Delsarte–Yudin bounds for 114 particles on the sphere S³ with the logarithmic repulsion −ln r

N = 114 classical particles lie on the unit sphere in ℝ⁴, and r is the chord between two. The energy E sums −ln r over all 6441 pairs, and E₀ is its minimum.

Bounds are rounded outwards (lower ones down, upper ones up). Gaps come from the printed bounds, and shares of the gap are rounded so that they add up.

With t = x·y = 1 − r²/2, a pair has f(t) = −½ ln(2 − 2t). The zonal polynomials of S³ are P₁ = t, P₂ = (4t² − 1)/3, P₃ = 2t³ − t, P₄ = (16t⁴ − 12t² + 1)/5, P₅ = (16t⁵ − 16t³ + 3t)/3, P₆ = (64t⁶ − 80t⁴ + 24t² − 1)/7, … By the addition theorem, each structure factor S_k = 1 + (1/57) Σ_pairs P_k(t) is a sum of squares. For h = Σ c_k P_k,
E = 6498 c₀ − 57 h(1) + Σ_pairs (f − h) + 57 Σ_(k≥1) c_k S_k,
so E₀ ≥ 6498 c₀ − 57 h(1) if h ≤ f and c₁, c₂, … ≥ 0.

Where should h touch f? The uniform moments are ⟨t^j⟩ = 0, 1/4, 0, 1/8, 0, 5/64, 0, 7/128, 0, … If S₁ to S_m vanished, a particle's 113 partners would have Σ t^j = 114⟨t^j⟩ − 1 = −1, 55/2, −1, 53/4, −1, 253/32, −1, 335/64, −1, … up to j = m. Rule m, the Gauss or Radau quadrature for these sums, puts w partners at each root t of a polynomial. As f's derivatives are nonnegative, its Hermite interpolant there is an h ≤ f. Each has c_k ≥ 0, and proves E₀ ≥ 57 Σ w f. The last column is the rule's own 1 + Σ w P_(m+1)(t), which no real configuration can make negative. The table skips some m, and its entries are calculated from the unrounded t and w.
m | polynomial | t (w) | f(t) | lower bound | S_(m+1)
1 | 113t + 1 | −0.009 (113) | −0.3510 | −2261 | −37
2 | (t + 1)(224t − 53) | −1 (22.43), 0.237 (90.57) | −0.6931, −0.2116 | −1979 | −40
3 | 218t² + 6t − 53 | −0.507 (55.94), 0.480 (57.06) | −0.5516, −0.02009 | −1825 | −21
4 | (t + 1)(318t² − 94t − 53) | −1 (7.94), −0.286 (62.42), 0.582 (42.64) | −0.6931, −0.4725, 0.08954 | −1777.2 | −22
5 | 100t³ + 6t² − 48t − 1 | −0.713 (27.65), −0.021 (55.84), 0.674 (29.5) | −0.6158, −0.3569, 0.2140 | −1746.8 | −14
7 | 672t⁴ + 80t³ − 474t² − 30t + 37 | −0.815 (15), −0.332 (39.6), 0.268 (40.67), 0.760 (17.73) | −0.6447, −0.4898, −0.1908, 0.3680 | −1727.33 | −8.9
9 | 944t⁵ + 240t⁴ − 848t³ − 144t² + 141t + 9 | −0.875 (8.59), −0.532 (26.12), −0.061 (35.96), 0.419 (29.32), 0.796 (13.01) | −0.6609, −0.5600, −0.3764, −0.07504, 0.4471 | −1722.791 | −4.0
10 | (t + 1)(4224t⁵ − 80t⁴ − 3520t³ + 48t² + 528t − 3) | −1 (1.03), −0.796 (12.66), −0.438 (27.06), 0.006 (33.26), 0.448 (26.66), 0.800 (12.32) | −0.6931, −0.6394, −0.5283, −0.3437, −0.04987, 0.4590 | −1722.401 | −0.50
11 | 736t⁶ + 672t⁵ − 640t⁴ − 560t³ + 108t² + 84t − 1 | −0.972 (1.73), −0.777 (12.9), −0.426 (26.78), 0.012 (32.86), 0.449 (26.45), 0.801 (12.29) | −0.6861, −0.6340, −0.5240, −0.3407, −0.04814, 0.4596 | −1722.384 | 9.9
At m = 12, the rule has a root outside (−1, 1). Rule 11 has S₁₃ = 3.0, S₁₄ = −6.0, S₁₅ = 0.77, S₁₆ = 0.86, S₁₇ = 0.91.

For an explicit h of degree 5, round the nodes to −0.7, −0.7, 0, 0, 0.7, 0.7 (doubled where h is tangent). Calculated unrounded and shown to 5 decimals, f's divided differences are
order 0: −0.61189, −0.61189, −0.34657, −0.34657, 0.25541, 0.25541
order 1: 0.29412, 0.37902, 0.5, 0.85998, 1.66667
order 2: 0.12129, 0.17283, 0.51426, 1.15241
order 3: 0.07363, 0.24388, 0.91164
order 4: 0.12161, 0.47698
order 5: 0.25383
h = −0.61189 + 0.29412(t + 0.7) + 0.12129(t + 0.7)² + 0.07363(t + 0.7)²t + 0.12161(t + 0.7)²t² + 0.25383(t + 0.7)²t²(t − 0.7)
= −0.34657 + 0.5t + 0.19689t² + 0.1195t³ + 0.29929t⁴ + 0.25383t⁵
= −0.25994 + 0.63907 P₁ + 0.31602 P₂ + 0.18667 P₃ + 0.09353 P₄ + 0.04759 P₅.
Here f − h = (t + 0.7)²t²(t − 0.7)² f⁽⁶⁾(ξ)/720 ≥ 0, h(1) = 1.02294 and E₀ ≥ −1748.

Rule 11 violates S₁₄ ≥ 0. Linear programs go further, with h ≤ f proved in interval arithmetic.
degree | k > 11 held at S_k ≈ 0 | nearest shells t (w) with w ≥ 0.01, uncertified | lower bound | next S_k ≤ −0.002 (k ≤ 32) | seconds
14 | 14 | 0.045 (28.89), 0.456 (25.6), 0.801 (12.18) | −1722.343 | S₁₅ = −3.1 | 0.08
15 | 13, 14, 15 | 0.1 (20.87), 0.462 (24.63), 0.802 (12.09) | −1722.317 | S₁₆ = −3.3 | 0.08
16 | 13, 14, 15, 16 | 0.197 (13.59), 0.474 (22.52), 0.803 (11.96) | −1722.276 | S₁₇ = −2.6 | 0.1
17 | 13, 14, 15, 16, 17 | 0.271 (12.42), 0.487 (19.96), 0.803 (11.85) | −1722.250 | S₁₈ = −1.2 | 0.08
32 | 13, 14, 15, 16, 17, 18, 21, 22, 25, 26, 27, 28 | 0.301 (12.52), 0.493 (18.54), 0.803 (11.81) | −1722.242 | – | 0.2

The best of 1000 numerical descents has, numerically, 17 kinds of site, with t from −1 to 0.837. Its verified energy gives −1722.242 ≤ E₀ ≤ −1722.027. Random positions average −1610.3, so the correlation energy (the amount that the upper bound saves) is 111.7. Relative to the correlation energy, the gap is 483% at degree 1, 230% at 2, 92% at 3, 49% at 4, 22% at 5, 4.7% at 7, 0.68% at 9, 0.33% at 10, 0.32% at 11, 0.28% at 14, 0.26% at 15, 0.22% at 16, 0.20% at 17 and 0.19% at 32.

Of the remaining gap of 0.215, Σ (f − h) supplies 40.2% (all shares are uncertified, and from unrounded values). Here the trial's pairs are assigned to the relaxed optimum's nearest shell in t, for the first 7 of 12:
r | partners, relaxed | partners, trial | share of gap
0.627 | 11.8 | 11.74 | 33.5%
1.007 | 18.5 | 18.68 | 6.2%
1.182 | 12.5 | 12.91 | 0.4%
1.419 | 25.7 | 22.51 | 0.1%
1.503 | 2.87 | 5.88 | under 0.1%
1.622 | 11.2 | 11.33 | under 0.1%
1.736 | 16.9 | 15.28 | under 0.1%
The S_k supply 59.8%, with 23.9% from those that the next table leaves out. Forbidding P_k at degree 32 adds the last column to the relative gap. A 0 means zero within the solvers' tolerance.
k | c_k | relaxed S_k | trial S_k | share of gap | loss
1 | 0.655 | 0 | 0 | 0% | 1700%
2 | 0.350 | 0 | 5.1×10⁻⁵ | 0.5% | 402%
9 | 0.00760 | 0 | 0.056 | 11.5% | 1.5%
10 | 0.00198 | 0 | 0.28 | 14.9% | 0.17%
11 | 0 | 1.8 | 1.8 | 0% | 0
12 | 0 | 7.4 | 6.5 | 0% | 0
13 | 0.000640 | 0 | 0.35 | 6.1% | 0.024%
14 | 0.00110 | 0 | 0.099 | 2.9% | 0.088%

No slack term can exceed the gap, so a ground state has every r ≥ 0.26 (by interval bounds on the last f − h; the trial's least is 0.571) and S₁ ≤ 0.215/(57c₁) ≤ 0.0058, or |Σx| ≤ 0.82.